The order of the low levels of two electrons on charges 5/2 and 1 at R = 2.5 bohr

Two electrons move in the continuum around fixed point charges: X(1) and X(2) are a distance R apart, where R = 2.5. In atomic units Ĥ = h₁ + h₂ + 1/r₁₂, with h = −∇²/2 − (5/2)/r_X(1) − 1/r_X(2). Energies omit the Coulomb energy among the centres, (5/2)/2.5 = 1. The point group is C∞v, of whose rotations about the z axis only multiples of 45° are used to sort the states. Levels are numbered 1¹Σ⁺, 2¹Σ⁺, … in each sector. How much of their order can be proved?

Bounds are rounded outwards (lower ones down, upper ones up). Gaps come from the printed numbers.

The states of h below −0.297 are counted by the eigenvalues above 1 of its Birman–Schwinger kernel. Expanding that in 1300 Sturmians, with a bound on the rest, shows that eigenvalue number 31 is at most 0.97, so there are only 30: 10×σ + 6×π + 3×δ + φ. Gaussian orbitals |i⟩ approximate those, and 6×σ + 3×π + δ more allow for correlation. Bounds on their residuals prove h ≥ Σ eᵢ|i⟩⟨i| − 0.297(1 − P), where P projects on all 44. These are the main ones used below, with their radius about the centre of charge, their mean inverse distance from each kind of centre (which shows where they sit) and their e:

orbital | √⟨r²⟩ | ⟨1/r_X(1)⟩ | ⟨1/r_X(2)⟩ | e
1σ | 0.982 | 2.50 | 0.40 | −3.529
2σ | 1.89 | 0.55 | 1.02 | −1.529
1π | 2.09 | 0.65 | 0.39 | −1.144
3σ | 2.69 | 0.66 | 0.28 | −1.049
4σ | 2.5 | 0.55 | 0.67 | −0.871
2π | 3.3 | 0.37 | 0.40 | −0.688
5σ | 4.1 | 0.31 | 0.38 | −0.660
1δ | 3.7 | 0.33 | 0.28 | −0.603

Without repulsion a configuration has its bare energy, the sum of its e. A state with an electron outside P is only known to lie above −3.529 − 0.297 = −3.826, a ceiling on every bound from these orbitals. Bazley's projection restores part of the repulsion: by Cauchy–Schwarz, 1/r₁₂ is at least the operator that is (Q r₁₂ Q)⁻¹ on a set Q of configurations and 0 elsewhere, so that replacement lowers every level. Here Q holds all 1936 products, and the true Ĥ in the same space gives upper bounds (31 s). Each gap is relative to the level's distance below the one-electron ion at −3.527.

level | leading configuration (uncertified) | its bare energy | lower | upper | gap
1¹Σ⁺ | (1σ)² 94% | −3.529 − 3.529 = −7.058 | −5.730 | −5.643 | 4.1%
1³Σ⁺ | 1σ 2σ 96% | −3.529 − 1.529 = −5.058 | −4.606 | −4.601 | 0.47%
2¹Σ⁺ | 1σ 2σ 91% | −3.529 − 1.529 = −5.058 | −4.571 | −4.559 | 1.2%
1³Π | 1σ 1π 87% | −3.529 − 1.144 = −4.673 | −4.162 | −4.154 | 1.3%
1¹Π | 1σ 1π 79% | −3.529 − 1.144 = −4.673 | −4.134 | −4.123 | 1.8%
2³Σ⁺ | 1σ 3σ 86% | −3.529 − 1.049 = −4.578 | −4.115 | −4.109 | 1.0%
3¹Σ⁺ | 1σ 3σ 74% | −3.529 − 1.049 = −4.578 | −4.072 | −4.059 | 2.4%
3³Σ⁺ | 1σ 4σ 71% | −3.529 − 0.871 = −4.400 | −3.976 | −3.966 | 2.3%
4¹Σ⁺ | 1σ 4σ 63% | −3.529 − 0.871 = −4.400 | −3.947 | −3.932 | 3.7%
4³Σ⁺ | 1σ 5σ 81% | −3.529 − 0.660 = −4.189 | −3.928 | −3.920 | 2.0%
5¹Σ⁺ | 1σ 5σ 79% | −3.529 − 0.660 = −4.189 | −3.922 | −3.914 | 2.1%
2³Π | 1σ 2π 78% | −3.529 − 0.688 = −4.217 | −3.898 | −3.889 | 2.5%
2¹Π | 1σ 2π 71% | −3.529 − 0.688 = −4.217 | −3.891 | −3.881 | 2.8%
1¹Δ | 1σ 1δ 80% | −3.529 − 0.603 = −4.132 | −3.850 | −3.843 | 2.2%
1³Δ | 1σ 1δ 81% | −3.529 − 0.603 = −4.132 | −3.850 | −3.843 | 2.2%

The same calculation puts every other level at −3.831 or above, so exactly 5·1 + 3·2 + 4·3 + 3·6 = 41 states lie lower, counting each level's spin and spatial degeneracy. The proved order is 1¹Σ⁺ < 1³Σ⁺ < 2¹Σ⁺ < 1³Π < 1¹Π < 2³Σ⁺ < 3¹Σ⁺ < 3³Σ⁺ < 4¹Σ⁺ < {4³Σ⁺, 5¹Σ⁺} < {2³Π, 2¹Π} < {1¹Δ, 1³Δ}, with overlapping enclosures in braces. Repulsion puts 5¹Σ⁺ below 2¹Π, although 1σ 5σ starts 0.028 above 1σ 2π.

Separate Temple–Lehmann bounds with correlated Gaussians narrow 1¹Σ⁺ to [−5.6499903, −5.6499774], 1³Σ⁺ to [−4.6015046, −4.6014704], 2¹Σ⁺ to [−4.560518, −4.560443] and 1³Π to [−4.155547, −4.155376].

Where one configuration makes up at least half of both a triplet and a singlet of the same symmetry, the best of these enclosures test Hund's rule. The means are those of the pure configuration in each spin:

configuration | levels | ⟨r₁₂⟩ | ⟨1/r₁₂⟩ | singlet − triplet | lower level
1σ 2σ | 1³Σ⁺, 2¹Σ⁺ | 2.37, 2.30 | 0.487, 0.554 | [0.0409524, 0.0410616] | triplet
1σ 1π | 1³Π, 1¹Π | 2.07, 1.95 | 0.582, 0.674 | [0.021376, 0.032547] | triplet
1σ 3σ | 2³Σ⁺, 3¹Σ⁺ | 2.27, 2.21 | 0.525, 0.633 | [0.037, 0.056] | triplet
1σ 4σ | 3³Σ⁺, 4¹Σ⁺ | 2.69, 2.63 | 0.472, 0.546 | [0.019, 0.044] | triplet
1σ 5σ | 4³Σ⁺, 5¹Σ⁺ | 4.16, 4.16 | 0.288, 0.302 | [−0.002, 0.014] | undecided
1σ 2π | 2³Π, 2¹Π | 3.37, 3.36 | 0.358, 0.373 | [−0.002, 0.017] | undecided
1σ 1δ | 1³Δ, 1¹Δ | 3.54, 3.54 | 0.328, 0.330 | [−0.007, 0.007] | undecided